Choosing moments to bound the energy of a C₁₂H₁₂ non-Kekulé diradical with one pentagon in the Hubbard model

The molecule is C₁₂H₁₂, with the SMILES [CH2]C([CH2])=CC=CC=C1C=CC=C1. Its 12 carbons, numbered in that order, have one π orbital each, and the 12 bonds are 1–2–3, 4–5–…–12, 2–4 and 8–12. The Hamiltonian is H = −t Σ hᵢⱼ + U Σ nᵢ↑nᵢ↓, where hᵢⱼ = Σσ (c†ᵢσ cⱼσ + h.c.) hops along a bond. Here t = 1 and U = 2, so energies are in units of t.

E₀ is the lowest energy of this finite lattice model with 12 π electrons. Which of eight families of constraints raise a lower bound on it most cheaply?

Bounds are rounded outwards (lower ones down, upper ones up). Unless stated otherwise, gaps and percentages come from the printed numbers.

The Hückel levels are −2.175, −1.914, −1.459, −0.909, −0.618, −0.274, 0, 0.535, 1.308, 1.618, 1.852 and 2.036, so 12 free electrons close a shell below a gap of 0.274, at a total of −14.70. With the interaction, the best determinant found, with Sᶻ = 1, gives E₀ ≤ −8.9018, and a Lanczos vector of spin 1 over 853,776 determinants gives E₀ ≤ −9.5839. Their difference, 0.6821, serves as the correlation energy.

A ground state makes the matrix ⟨A†B⟩ positive semidefinite for A, B in any list of operators, and has ⟨A†(Σnᵢ − 12)⟩ = 0, so the least ⟨H⟩ under these conditions is a lower bound. The first list has 1, cᵢσ, nᵢ, nᵢ↑nᵢ↓, cᵢ↑cᵢ↓, the spins Sᵢ and their adjoints. Averaging over spin rotations and the four permutations of the atoms that preserve H leaves 295 unknown moments, and the bound is −14.2524. No state has the optimal moments found. They make atom 2 empty, single and double with probabilities p₀ = 0.000, p₁ = 1.000 and p₂ = 0.000, for which Cauchy–Schwarz limits √(⟨h₁₂⟩² + ⟨h₂₃⟩² + ⟨h₂₄⟩²) to √(8p₁)(√p₀ + √p₂) = 0.00, yet they have √(1.264² + 1.264² + 0.868²) = 1.99.

At atom 2 the equations of motion are
  [c₂↑, H] = −c₁↑ − c₃↑ − c₄↑ + 2n₂↓c₂↑,
  [n₂↓c₂↑, H] = 2n₂↓c₂↑ − (n₂↓c₁↑ − S⁻₂c₁↓ + c†₁↓c₂↑c₂↓) − (n₂↓c₃↑ − S⁻₂c₃↓ + c†₃↓c₂↑c₂↓) − (n₂↓c₄↑ − S⁻₂c₄↓ + c†₄↓c₂↑c₂↓).
They suggest some of these eight candidates, each taken together with adjoints, spin-rotated images and i ↔ j:
- Hubbard operators: nᵢ↓cᵢ↑ on the 12 atoms
- bond hops: c†ᵢσ cⱼσ′ on the 12 bonds
- spin-dressed electrons: Sᶻᵢcⱼ↑ + S⁻ᵢcⱼ↓ on the 12 bonds
- pair-dressed holes: c†ⱼ↓cᵢ↑cᵢ↓ on the 12 bonds
- spin twists: Sᵢ×Sⱼ on the 12 bonds
- assisted hops: Σσ (nᵢ,−σ − ½)c†ᵢσ cⱼσ on the 12 bonds
- distant spin dressings: Sᶻᵢcₖ↑ + S⁻ᵢcₖ↓ on the 14 pairs i, k two bonds apart
- two-site density matrices: ρ ⪰ 0 on the 12 bonds

Each round tries every candidate left. The table gives the share of the remaining gap that it closes, and in brackets the moments that it adds. Of those that close at least 2% and a third of the round's largest share, the best per added moment is kept. A row ends when its family is kept. We stop after six rounds. Figures for sets whose bounds aren't printed use unrounded values.

candidate | round 1 | round 2 | round 3 | round 4 | round 5 | round 6
Hubbard operators | 82% (117) | 74% (91)
bond hops | 73% (362) | 62% (345) | 5% (345) | 7% (317) | 1% (281) | 3% (261)
spin-dressed electrons | 0% (294) | 41% (268) | 58% (399)
pair-dressed holes | 45% (277) | 22% (260) | 8% (391) | 7% (611) | 6% (826)
spin twists | 0% (34) | 17% (34) | 2% (34) | 4% (34) | 0.3% (34) | <0.1% (34)
assisted hops | 38% (606) | 23% (580) | 0% (570) | 0% (570) | <0.1% (570) | 0.3% (532)
distant spin dressings | 0% (338) | 14% (338) | 41% (447) | 45% (690)
two-site density matrices | 31% (26)

round | added | moments | largest block | seconds for the kept set | E₀ ≥ | gap/correlation energy
1 | two-site density matrices | 321 | 18 | 0.4 | −12.8050 | 472%
2 | Hubbard operators | 412 | 18 | 0.5 | −10.4339 | 125%
3 | spin-dressed electrons | 811 | 35 | 1 | −9.9397 | 52%
4 | distant spin dressings | 1501 | 53 | 3.3 | −9.7805 | 29%
5 | pair-dressed holes | 2327 | 70 | 7.7 | −9.7680 | 27%
6 | bond hops | 2588 | 70 | 12 | −9.7619 | 26%

The spin-dressed electrons work together with the two-site density matrices: they raise the bound by under 0.001 in round 1, but by 1.314 in round 2. Once the Hubbard operators are in, the gain from bond hops falls from 1.994 to 0.045. Leaving one family out of the final set multiplies its gap by 1.00 (two-site density matrices), 3.1 (Hubbard operators), 2.2 (spin-dressed electrons), 1.71 (distant spin dressings), 1.09 (pair-dressed holes) and 1.03 (bond hops).

Here are some uncertified moments of the optima found, beside the symmetry-averaged trial state's. Some spin correlations are left out.

moment | round 1 | round 2 | round 6 | trial state
⟨n₁⟩ | 0.982 | 0.998 | 0.990 | 0.989
⟨n₂⟩ | 1.009 | 0.992 | 0.990 | 0.990
⟨n₄⟩ | 1.000 | 0.996 | 0.972 | 0.961
⟨n₅⟩ | 0.999 | 0.989 | 0.972 | 0.965
⟨n₆⟩ | 1.002 | 0.997 | 0.972 | 0.959
⟨n₇⟩ | 0.990 | 0.963 | 0.940 | 0.918
⟨n₈⟩ | 1.002 | 1.020 | 1.002 | 0.997
⟨n₁↑n₁↓⟩ | 0.039 | 0.069 | 0.092 | 0.095
⟨n₂↑n₂↓⟩ | 0.056 | 0.173 | 0.179 | 0.183
⟨n₄↑n₄↓⟩ | 0.059 | 0.123 | 0.139 | 0.143
⟨n₅↑n₅↓⟩ | 0.059 | 0.144 | 0.154 | 0.161
⟨n₆↑n₆↓⟩ | 0.060 | 0.137 | 0.146 | 0.152
⟨n₇↑n₇↓⟩ | 0.052 | 0.123 | 0.142 | 0.144
⟨n₈↑n₈↓⟩ | 0.058 | 0.163 | 0.177 | 0.186
⟨h₁₂⟩ | 1.168 | 1.186 | 1.140 | 1.151
⟨h₂₄⟩ | 1.094 | 0.882 | 0.915 | 0.883
⟨h₄₅⟩ | 1.290 | 1.320 | 1.305 | 1.294
⟨h₅₆⟩ | 1.277 | 1.107 | 1.130 | 1.154
⟨h₆₇⟩ | 1.260 | 1.256 | 1.211 | 1.163
⟨h₇₈⟩ | 1.225 | 1.052 | 1.157 | 1.218
⟨h₈₉⟩ | 0.988 | 0.976 | 0.894 | 0.846
⟨S₁·S₂⟩ | – | – | −0.237 | −0.240
⟨S₂·S₄⟩ | – | – | −0.143 | −0.126
⟨S₄·S₅⟩ | – | – | −0.286 | −0.271
⟨S₅·S₆⟩ | – | – | −0.218 | −0.211
⟨S₆·S₇⟩ | – | – | −0.243 | −0.207
⟨S₇·S₈⟩ | – | – | −0.214 | −0.221

With the multipliers checked in interval arithmetic, the families kept give −9.7619 ≤ E₀ ≤ −9.5839. For other values of U, here is the bracket with the first list and Hubbard operators, and the share of it that one more family closes.

U | 1 | 4 | 8 | 16
E₀ ≤ | −11.788 | −6.524 | −3.724 | −1.939
E₀ ≥ | −12.207 | −7.932 | −5.121 | −2.860
bond hops | 3% | 5% | 4% | 3%
spin-dressed electrons | 58% | 54% | 56% | 60%
pair-dressed holes | 6% | 6% | 5% | 2%
spin twists | 0% | 0% | 0% | 0%
assisted hops | 0% | 0% | 0% | 0%
distant spin dressings | 49% | 30% | 20% | 10%
two-site density matrices | 0.5% | 0% | 0% | 0%